A strict-correlation bound on the ground state of three electrons hopping on 12 sites of a honeycomb lattice

A finite lattice model has three spin-polarized electrons, at most one per site. Along two unit vectors at 60°, the sites are A (4,0), B (2,1), C (3,1), D (3,2), E (4,2), F (2,3), G (4,3), H (2,4), J (3,4), K (0,5), L (1,5), M (3,5):

     A
  B C
     D E
    F   G
     H J
  K L   M

The softened Coulomb pair energy 120/(r + 2) is rounded to w = 40, 32, 30, 26, 24, 22, 21, 20, 19, 18 at squared distances r² = 1, 3, 4, 7, 9, 12, 13, 16, 19, 21. With n_i counting the particles on site i, the Hamiltonian is Ĥ = T + W, where W is the total repulsion and T hops with amplitude −t = −5 along the bonds AC, BC, CD, DE, DF, EG, FH, GJ, HJ, HL, JM, KL. E₀ is its lowest eigenvalue.

Bounds are rounded outwards (lower ones down, upper ones up). Gaps come from the printed numbers.

The pair energies are
   B  C  D  E  F  G  H  J  K  L  M
A 32 40 32 30 26 24 22 21 18 19 18
B    40 32 26 30 22 24 21 22 21 18
C       40 32 32 26 26 24 21 22 20
D          40 40 32 32 30 24 26 24
E             32 40 30 32 21 24 26
F                30 40 32 30 32 26
G                   32 40 22 26 32
H                      40 32 40 32
J                         26 32 40
K                            40 24
L                               30

Upper bounds. Without hopping, the best configuration (list of occupied sites) is AKM, with repulsion 18 + 18 + 24 = 60, so E₀ ≤ 60. A trial vector from diagonalizing 220 states gives E₀ ≤ 47.077, with ⟨n⟩ = A 0.42, B 0.17, C 0.37, D 0.04, E 0.05, F 0.01, G 0.24, H 0.06, J 0.34, K 0.69, L 0.28, M 0.34 (rounding makes them total 3.01). Gaps are relative to the 12.923 that hopping gains.

Lower bounds. For any potential u, Ĥ = (T + Σ u_i n_i) + (W − Σ u_i n_i). The first part describes free fermions, and is at least the sum of its lowest filled levels, which are rounded down here. The second is classical, and is at least its minimum over the 220 configurations.
1. Take u = 0. The filled levels sum to −11.547 − 9.083 − 6.789 = −27.419. The classical minimum is 60, at AKM. So E₀ ≥ 32.581 (gap 112%).
2. Take the mean field of the trial occupations, Σ_{j≠i} w_ij ⟨n_j⟩, rounded and shifted: u = (4, 15, 14, 31, 26, 33, 19, 35, 20, 0, 23, 12). The filled levels sum to −1.072 + 1.449 + 8.641 = 9.018. The classical minimum is 80 − 76 = 4, at BEH. So E₀ ≥ 13.018 (gap 264%).
3. Maximize over u, which is Kohn–Sham theory with the strictly correlated functional, and round: u = (0, 1, 6, 13, 7, 12, 5, 14, 7, 1, 6, 1). The filled levels sum to −5.051 − 4.021 − 2.425 = −11.497. The classical minimum is 70 − 13 = 57, at AFM (tied with 11 others). So E₀ ≥ 45.503 (gap 12%).

Before u is rounded, mixtures of the free ground states and of the classical minima share one density, A 0.36, B 0.25, C 0.35, D 0.05, E 0.08, F 0.02, G 0.23, H 0.07, J 0.31, K 0.64, L 0.32, M 0.33 (uncertified; rounding makes them total 3.01). The determinant of the filled levels is itself a trial state, with energy at most 47.5. The gap of 1.574 has two sources: the trial vector lies 0.240 above step 3's sum of levels and 1.334 above its classical minimum. Eight of the vector's likeliest configurations are
configuration | repulsion W | Σu | W − Σu above its minimum | probability
AJK | 21 + 18 + 26 = 65 | 8 | 0 | 0.105
AKM | 18 + 18 + 24 = 60 | 2 | 1 | 0.100
CKM | 21 + 20 + 24 = 65 | 8 | 0 | 0.090
CJK | 24 + 21 + 26 = 71 | 14 | 0 | 0.087
AGK | 24 + 18 + 22 = 64 | 6 | 1 | 0.062
CGK | 26 + 21 + 22 = 69 | 12 | 0 | 0.058
AJL | 21 + 19 + 32 = 72 | 13 | 2 | 0.038
ALM | 19 + 18 + 30 = 67 | 7 | 3 | 0.037

Changing the hopping, with u optimized anew and each gap relative to that hopping's gain:
t | E₀ ≥, with u = 0 | E₀ ≥, best u | E₀ ≤ | gap
1 | 54.5 | 59.393 | 59.450 | 10%
2 | 49.0 | 57.305 | 57.746 | 20%
5 | 32.5 | 45.503 | 47.077 | 12%
8 | 16.1 | 31.10 | 33.18 | 7.8%
20 | −49.7 | −31.46 | −28.65 | 3.2%
80 | −378.7 | −358.21 | −354.67 | 0.85%